Lower bounds from smaller clusters, for charges (+4, +1, −2, −3) of masses (5, 5, 1.5, 1)

Four point charges move in continuous three-dimensional space, with H = Σ pᵢ²/2mᵢ + Σᵢ<ⱼ qᵢqⱼ/rᵢⱼ and ħ = 1. Particles 1 to 4 have charges +4, +1, −2, −3 and masses 5, 5, 1.5, 1. E is the bottom of the spectrum, at zero total momentum. Labels such as 13 name groups of particles. Bound E by splitting H.

Bounds are rounded outwards (lower ones down, upper ones up), with each ν in the sums over pairs rounded down. Gaps, and percentages of them, come from the printed numbers.

If H is split into pieces, E is at least the sum of their ground energies. An attraction −g/r with kinetic energy νk²/2, where the momentum k is conjugate to the separation, has the ground energy −g²/(2ν). An isolated pair has ν = 1/mᵢ + 1/mⱼ:
attracting pairs | g | ν | energy alone
13 | 8 | 13/15 | −36.92
14 | 12 | 1.2 | −60
23 | 2 | 13/15 | −30/13
24 | 3 | 1.2 | −3.75

Drop the repulsions (12, 34) and divide each particle's kinetic energy equally among its attractions. Rounded down, the pairs get ν₁₃ = ν₂₃ = 13/30; ν₁₄ = ν₂₄ = 0.6, so E ≥ −½[64/(13/30) + 144/0.6 + 4/(13/30) + 9/0.6] ≥ −205.97. Better, particle 1 gives 0.42 to 13 and 0.58 to 14; 2 gives 0.38 to 23 and 0.62 to 24; 3 gives 0.87 to 13 and 0.13 to 23; 4 gives 0.88 to 14 and 0.12 to 24. Then ν₁₃ = 0.664; ν₁₄ = 0.996; ν₂₃ = 0.1626; ν₂₄ = 0.244, and E ≥ −½[64/0.664 + 144/0.996 + 4/0.1626 + 9/0.244] ≥ −151.23.

At zero total momentum p₁ can be eliminated, and any combination Σcₙpₙ with cⱼ − cᵢ = 1 (and c₁ = 0) is conjugate to the separation of i and j. A semidefinite program picks
k₁₃ = 0.263p₂ + p₃ + 0.104p₄, ν₁₃ = 0.806
k₁₄ = 0.232p₂ + 0.118p₃ + p₄, ν₁₄ = 1.137
k₂₃ = −0.617p₂ + 0.383p₃ − 0.053p₄, ν₂₃ = 0.279
k₂₄ = −0.647p₂ − 0.083p₃ + 0.353p₄, ν₂₄ = 0.419
To three decimals, Σνk² is 0.399p₂² + 0.866p₃² + 1.199p₄² + 0.399p₂·p₃ + 0.399p₂·p₄ + 0.4p₃·p₄, and twice the kinetic energy is 0.4p₂² + 0.867p₃² + 1.2p₄² + 0.4p₂·p₃ + 0.4p₂·p₄ + 0.4p₃·p₄. Unrounded, the latter minus the former is positive semidefinite. So E ≥ −½[64/0.806 + 144/1.137 + 4/0.279 + 9/0.419] ≥ −120.94.

A triple can also keep part of a repulsion. Each takes a positive part of the kinetic form, which fixes its three ν (rounded here, with their shares of the isolated values; the rest of each is spent in triples that lack that pair). Its energy is at least inf (hφ)/φ for its Hamiltonian h and any φ > 0 (Barta). Here log φ is a polynomial of 255 terms in compactified distances, and Bernstein expansions verify the infimum. With optimized shares:
134: potential −7.12/r₁₃ − 8.64/r₁₄ + 6/r₃₄, with ν₁₃ = 0.7270 (84%), ν₁₄ = 0.8310 (69%), ν₃₄ = 1.1303 (68%). Its pair 14 alone would have −44.92, and the triple is above −49.093.
123: potential −0.88/r₁₃ − 2/r₂₃ + 1.28/r₁₂, with ν₁₃ = 0.1387 (16%), ν₂₃ = 0.4927 (57%), ν₁₂ = 0.1457 (36%). Its pair 23 alone would have −4.059, and the triple is above −4.092.
124: potential −3.36/r₁₄ − 3/r₂₄ + 2.72/r₁₂, with ν₁₄ = 0.3689 (31%), ν₂₄ = 0.5805 (48%), ν₁₂ = 0.0992 (25%). Its pair 14 alone would have −15.30, and the triple is above −15.819.
No attraction goes to 234. So E ≥ −49.093 − 4.092 − 15.819 ≥ −69.01.

From above, 200 correlated Gaussians give E ≤ −67.59, in ball arithmetic. Relative to that energy:
pieces | E ≥ | gap | seconds
pairs, equal shares | −205.97 | 205% | –
pairs, tuned shares | −151.23 | 124% | –
pairs, mixed momenta | −120.94 | 79% | 0.03
triples | −69.01 | 2.1% | 60
Thus −69.01 ≤ E ≤ −67.59, from the row for triples. Triples close 97% of the gap that pairs leave.

The rest is uncertified. The triples' own trial energies add up to −68.71, so up to about 21% of their gap comes from bounding them, and the rest from the splitting. With the repulsions dropped, the best triples would give about −119. In the Gaussian state the repulsion is 7.64 (12) and 23.9 (34), or 59% of the pairs' gap of 53.35. Each triple's mean in that state exceeds its bound. The last column is the loss, relative to |E|, of the best splitting without that triple and its copies.
triple | mean | excess, over all copies | loss without it
134 | −48.606 | 0.487 | 44%
123 | −3.641 | 0.451 | 4.0%
124 | −15.352 | 0.467 | 12%

The relaxations' optimal ⟨1/r⟩, beside the Gaussian state's:
pairs | coupling | pairs' optimum | triples' optimum | Gaussians
12 | +4 | dropped | 2.3 | 1.91
13 | −8 | 9.93 | 6.1 | 6.06
14 | −12 | 10.6 | 8.9 | 9.04
23 | −2 | 7.17 | 2.9 | 2.03
24 | −3 | 7.16 | 2.7 | 1.94
34 | +6 | dropped | 3.8 | 3.99